O(6) quantum rotors on the simple orthorhombic lattice

Each site of the infinite simple orthorhombic lattice has a unit vector n with 6 components, whose squared angular momentum L² has levels l(l + 4). A site has 2 a-axis bonds, 2 b-axis bonds and 2 c-axis bonds.
H = ½ Σ L_i² − Σ_a-axis n_i·n_j − ¼ Σ_b-axis n_i·n_j − 2 Σ_c-axis n_i·n_j.
Bound the ground-state energy per site, e.

Bounds are rounded outwards (lower ones down, upper ones up). Gaps come from the printed bounds.

Write the coupling as −(13/4)n·γn, where the matrix γ has 2/13 on a-axis bonds, 1/26 on b-axis bonds and 4/13 on c-axis bonds. Then −1 ≤ γ ≤ 1, and dropping L² gives e ≥ −13/4. Next give each bond the share |γ_ij| of its ends' kinetic energy. Its ground state is rotation invariant, and there it is |γ_ij| times the pendulum L² − (13/2) cos θ, with cos θ = n_i·n_j, which is tridiagonal on the zonal harmonics C_l, since cos θ C_l = ((l + 4)C_(l+1) + l C_(l−1))/(2l + 4). Its off-diagonal entries are negative, so putting any positive numbers in place of the C_l bounds it by the least ratio of a row's value to its C_l. Successive ratios C_l/C_(l−1) = 0.195, 0.128, 0.111, 1, 1, … give at least −1.269. The shares add up to ½ per site, so e ≥ −0.635.

Completing a square gives L_i² ≥ div F_i − F_i² for any tangent field F_i. For a matrix B = b(γ), let F_i be the part of (Bn)_i tangent to the sphere, and s = n_i·(Bn)_i. Then L_i² ≥ 5(B_ii − s) + s² − (Bn)_i², and s² − 5s ≥ −25/4. What is left of H is a quadratic form in unit vectors, which its extreme eigenvalue bounds, so
e ≥ (5/2) tr b − 25/8 − ½ max(b² + (13/2)γ),
with the trace taken per site and the maximum over −1 ≤ γ ≤ 1. Closed walks, with steps u = 2/13, v = 1/26 and w = 4/13, give tr γ² = 2u² + 2v² + 2w² = 81/338 and tr γ⁴ = 6u⁴ + 24u²v² + 24u²w² + 6v⁴ + 24v²w² + 6w⁴ ≈ 0.115, while tr γ = tr γ³ = 0.
b = 2.93 − 1.11γ has tr b = 2.93 and b² + (13/2)γ = 8.5849 − 0.0046γ + 1.2321γ² ≤ 9.822, so e ≥ −0.711.
b = 2.87 − 1.2γ − 0.33γ² has tr b ≈ 2.79092 and b² + (13/2)γ = 8.2369 − 0.388γ − 0.4542γ² + 0.792γ³ + 0.1089γ⁴ ≤ 8.296, so e ≥ −0.296.
b = 2.82 − 1.15γ − 0.32γ² − 0.15γ³ has tr b ≈ 2.74331 and b² + (13/2)γ = 7.9524 + 0.014γ − 0.4823γ² − 0.11γ³ + 0.4474γ⁴ + 0.096γ⁵ + 0.0225γ⁶ ≤ 7.953, so e ≥ −0.244.
The spherical model's b = √(7.52 − (13/2)γ) has tr b ≥ 2.6714 by Gauss quadrature, so e ≥ −0.207.

From above, independent rotors with |ψ|² = exp(κ cos θ) have ⟨cos θ⟩ = m(κ) = I₃(κ)/I₂(κ) and energy (5/8)κm − (13/4)m². No κ that was tried goes below 0. Let h = (13/2)γn. The Jastrow state |ψ|² = exp(½β Σ n·h) has, by parts, the energy ((5/8)β − ½)⟨n·h⟩. Take β = 0.36. Given the neighbours, n·h has the mean |h|m(β|h|). As m(x)/x falls, |h| ≤ 13/2, and ⟨h²⟩ ≥ 81/8 by Griffiths' inequality, ⟨n·h⟩ ≥ (81/52)m(2.34) ≥ 0.5487, and e ≤ −0.150. Let |ψ|² be the distribution of the directions of Gaussian vectors, each component with covariance R = (13/2 + 2.6 − (13/2)γ)^(−1/2). Their correlation ρ ≥ 0.06689, 0.01746 and 0.1232 across bonds gives ⟨n_i·n_j⟩ = (75π/256)ρ ₂F₁(½, ½; 4; ρ²) ≥ 0.06158, 0.01607 and 0.1134. The kinetic energy is ⅛ of the Fisher information under rotations, which forgetting the lengths can't raise. So it is at most (15/4)(R_ii (R⁻¹)_ii − 1) ≤ 0.1480, and e ≤ 0.1480 − 0.06158 − 1/4 × 0.01607 − 2 × 0.1134 ≤ −0.144.

The table collects the lower bounds, by the degree of b. Gaps to −0.150 are relative to the best trial state's |e|, 0.150.
method | e ≥ | gap | seconds
single bonds | −0.635 | 323% | –
degree 1 | −0.711 | 374% | 0.006
degree 2 | −0.296 | 97% | 0.01
degree 3 | −0.244 | 63% | 0.01
degree 5 | −0.212 | 41% | 0.02
degree 8 | −0.207 | 38% | 0.04
square root | −0.207 | 38% | 0.2
So −0.207 ≤ e ≤ −0.150. Second-order perturbation theory gives −(1 + 1/16 + 4)/30 ≈ −0.169, which isn't excluded. Spin waves give −13/4 + 5/2 × 2.454 ≈ 2.89, above a trial state.
The structure factor S(k) averages to n² = 1 over the zone. For k ≠ 0, reflection positivity caps each component's susceptibility at 1/ε, with ε = (13/2)(1 − γ(k)), and its double commutator with H is 5/6. So S(k) ≤ ½√(30/ε), whose average is at most ½√30 × 0.463. That is 1.27, which doesn't prove long-range order.

With N components, the coupling scaled as N(N − 1), and the better lower bound's gap relative to the size of the upper bound:
N | factor | e ≥ (bonds) | e ≥ (square root) | e ≤ | state | gap
2 | 1/15 | −0.0438 | −0.0249 | −0.0103 | Jastrow | 142%
3 | 0.2 | −0.1295 | −0.0524 | −0.0307 | Jastrow | 71%
5 | 2/3 | −0.425 | −0.144 | −0.101 | Jastrow | 43%
9 | 2.4 | −1.506 | −0.464 | −0.367 | Gaussian | 26%
16 | 8 | −4.985 | −1.462 | −1.284 | Gaussian | 14%
32 | 496/15 | −20.52 | −5.84 | −5.47 | Gaussian | 6.8%